Weighted clusters for a Kitaev–Heisenberg-type model on a three-coordinated hexagonal net, K = (−1, −1, −1), J = −0.3

Spins 1/2 with Pauli matrices σ = (X, Y, Z) sit on an infinite three-coordinated hexagonal net. Its 3D cell has twelve sites (A1 to A12), and A11(0,1,1) is A11 shifted by (0,1,1) cells. Each cell's 18 bonds form three symmetry classes:
class 1, K₁ = −1: x-bonds A1–A2, A3–A6; y-bonds A9–A12, A10–A11; z-bonds A4–A8, A5–A7 (making dimers)
class 2, K₂ = −1: x-bonds A4–A5, A9–A10; y-bonds A1–A6, A7–A8; z-bonds A2–A3, A11–A12 (making dimers)
class 3, K₃ = −1: x-bonds A7–A11(0,1,1), A8–A12(0,0,1); y-bonds A2–A5(1,0,0), A3–A4; z-bonds A1–A10(1,1,0), A6–A9 (making dimers)
H = Σ K σᵞᵢσᵞⱼ + J Σ σᵢ·σⱼ counts each bond once, with J = −0.3. Here γ is the bond's own axis. Bound the ground-state energy per site, e.

Bounds are rounded outwards (lower ones down, upper ones up). Unless stated otherwise, gaps and percentages come from the printed numbers.

Let k₁, k₂, k₃ be the means of ⟨σᵞσᵞ⟩ over each class and c₁, c₂, c₃ those of ⟨σ·σ⟩ over each class. Then e = −0.5 k₁ − 0.5 k₂ − 0.5 k₃ − 0.15 c₁ − 0.15 c₂ − 0.15 c₃. A symmetry that permutes the bonds' axes permutes X, Y and Z with them, by a rotation that includes time reversal if the permutation is odd. One bond is diagonal in Bell states, with levels 1.9, 0.7, −1.3, −1.3. Term by term, e ≥ −(3/2) × 1.3 = −1.9500.

Any state bounds e from above. These repeat a unit along the given cell vectors, perhaps with commuting or disjoint gates on top, so that interval arithmetic can evaluate them on the infinite lattice.
optimized unit | repeated by | e ≤
twelve unentangled spins | (1,0,0) (0,1,0) (0,0,1) | −0.95 + 10⁻⁶
twelve spins with 18 commuting gates exp(−iθSᶻSᶻ), one a bond, in local axes | (1,0,0) (0,1,0) (0,0,1) | −1.0975
one 12-site cluster | (1,0,0) (0,1,0) (0,0,1) | −1.0810
one 12-site cluster joined by three 4-site gates | (1,0,0) (0,1,0) (0,0,1) | −1.1071

For Anderson's cluster bound, spread one cell's total couplings, −6 for k₁, −6 for k₂, −6 for k₃, −1.8 for c₁, −1.8 for c₂ and −1.8 for c₃, over the matching terms in a cluster, to make an operator W. Averaged over its symmetry copies, ⟨W⟩ = 12e in the ground state, so e ≥ λ/12 for its lowest eigenvalue λ. The weights can be tuned, and other terms added with weights that cancel over equivalent places, since neither changes that average. These are five of 36 clusters tried with tuned weights, each the best trade-off of bound and simplicity in its size range, except III, picked as a weaker contrast:
I, a class-1 bond with its four neighbours: A1, A2, A3, A6, A5(1,0,0), A10(1,1,0)
II, A1 with its three neighbours and four further sites: A1, A2, A6, A10(1,1,0), A3, A11(1,1,0), A5(1,0,0), A9(1,1,0)
III, a square with its four neighbours: A1, A2, A3, A6, A4, A9, A5(1,0,0), A10(1,1,0)
IV, A1 with its three neighbours and seven further sites: A1, A2, A6, A10(1,1,0), A3, A11(1,1,0), A5(1,0,0), A9(1,1,0), A9, A12(1,1,0), A7(1,0,−1)
V, a square with its four neighbours and four further sites: A1, A2, A3, A6, A4, A9, A5(1,0,0), A10(1,1,0), A5, A10, A4(1,0,0), A9(1,1,0)

The table has certified lower bounds on e, with the number of free weights in brackets. The gap is from a row's best bound to the best trial state's energy, relative to that energy's magnitude, 1.1071.
cluster | sites | bonds by class | equal weights | tuned weights | added pair terms | added four-site terms | gap | seconds
I | 6 | 2+2+2 | −1.2602 | −1.2126 (2) | −1.1952 (5) | −1.1926 (8) | 7.7% | 0.3
II | 8 | 3+3+2 | −1.2394 | −1.1829 (10) | −1.1647 (50) | not run | 5.2% | 1
III | 8 | 2+2+4 | −1.1895 | none free | −1.1894 (1) | none free | 7.4% | 0.3
IV | 11 | 4+4+4 | −1.2120 | −1.1593 (18) | −1.1403 (111) | not run | 3.0% | 31
V | 12 | 2+6+4 | −1.3655 | −1.1730 (2) | −1.1559 (9) | not run | 4.4% | 4
On IV, tuned weights close 50% of the gap from −1.2120 and added pair terms 18%. The 11 sites of IV beat the 12 of V by 0.0156.

Number the sites of V from 1 to 12. Each row's terms share its weight evenly.
for | terms | equal weight | mean in a ground state of that W | tuned weight
k₁ | 1–2, 3–4 | −6 | 0.904 | −6
k₂ | 1–4, 2–3 | −2 | 0.120 | −5.5
k₂ | 5–9, 6–10, 7–11, 8–12 | −4 | 0.949 | −0.5
k₃ | 1–8, 2–7, 3–5, 4–6 | −6 | 0.297 | −6
c₁ | 1–2, 3–4 | −1.8 | 0.927 | −1.8
c₂ | 1–4, 2–3 | −0.6 | 0.912 | −1.7
c₂ | 5–9, 6–10, 7–11, 8–12 | −1.2 | 0.962 | −0.1
c₃ | 1–8, 2–7, 3–5, 4–6 | −1.8 | 0.987 | −1.8
Equal weights let k₂ be 0.120 on 1–4 but 0.949 on the equivalent 5–9. Tuning gives these two terms the weights −2.8 and −0.13, and both means become 0.443 in a mixture of the tuned W's lowest states. With these rounded weights, interval Cholesky factorization proves W ≥ −14.0766, so e ≥ −1.1731. The table's −1.1730 comes from a separate certificate, with the weights tuned to seven decimals.

That optimum still tells apart operators that the lattice makes equivalent. Added terms equalize the sets (a), (b) and (c) in turn, each the best of up to four tried, using three of the seven further free weights.
set | added terms | mean just before its turn | weight
(a) | Y₁Y₆, Y₄Y₈, Z₂Z₅, Z₃Z₇ | −0.024 | −0.22
(a) | X₁X₁₂, X₂X₁₁, X₃X₉, X₄X₁₀ | 0.334 | 0.22
(b) | Y₂Y₃, Z₁Z₄ | 0.203 | −0.68
(b) | Y₅Y₉, Y₇Y₁₁, Z₆Z₁₀, Z₈Z₁₂ | 0.537 | 0.68
(c) | Y₂Y₅, Y₃Y₇, Z₁Z₆, Z₄Z₈ | 0.420 | 1.1
(c) | Y₂Y₁₁, Y₃Y₉, Z₁Z₁₂, Z₄Z₁₀ | 0.244 | −1.1
The eight earlier weights are now −6, −5.35, −0.65, −6, −1.8, −1.63, −0.17, −1.8. With this rounding, W ≥ −13.8765, so e ≥ −1.1564, a gain of 0.0167. With unrounded weights, the three steps bring 34.1%, 10.4% and 55.5% of the gain. The table's −1.1559 comes from a separate certificate, with all nine free weights tuned to seven decimals.

The best lower bound is the table's entry for IV with added pair terms, whose certificate isn't printed. So −1.1403 ≤ e ≤ −1.1071, which is 0.1571 to 0.1903 below the unentangled state's −0.95. Diagonalizing 12 sites with periods (1,0,0) (0,1,0) (0,0,1) gives an uncertified −1.1361.
uncertified mean | optimum of cluster IV | best trial state | difference × coefficient in e
k₁ | 0.5170 | 0.4833 | 0.0169
k₂ | 0.5276 | 0.4815 | 0.0231
k₃ | 0.5171 | 0.4679 | 0.0246
c₁ | 0.7862 | 0.8703 | −0.0126
c₂ | 0.8170 | 0.8790 | −0.0093
c₃ | 0.7928 | 0.8557 | −0.0094
The last column adds up to 0.0333, which differs from cluster IV's gap of 0.0332 owing to rounding.

Retuning cluster IV, without added terms, at other values of J gives these bounds, beside some of its uncertified means:
J | e ≥ | c₁ | c₂ | c₃
−0.9 | −1.9696 | 0.94 | 0.95 | 0.94
−0.7 | −1.6891 | 0.92 | 0.93 | 0.92
−0.5 | −1.4168 | 0.89 | 0.90 | 0.88
−0.1 | −0.9305 | 0.73 | 0.73 | 0.64
0.1 | −0.7636 | 0.41 | 0.42 | 0.33
0.5 | −0.7042 | 0.56 | −0.28 | −0.94
Used as a trial state at another J, the original ground state has energy e + (0.5 c₁ + 0.5 c₂ + 0.5 c₃)(J + 0.3), which can't be below that row's bound. Since e ≤ −1.1071, J = −0.1 gives 0.5 c₁ + 0.5 c₂ + 0.5 c₃ ≥ (−0.9305 + 1.1071)/0.2 ≥ 0.883 and J = −0.9 gives 0.5 c₁ + 0.5 c₂ + 0.5 c₃ ≤ (−1.9696 + 1.1071)/(−0.6) ≤ 1.438.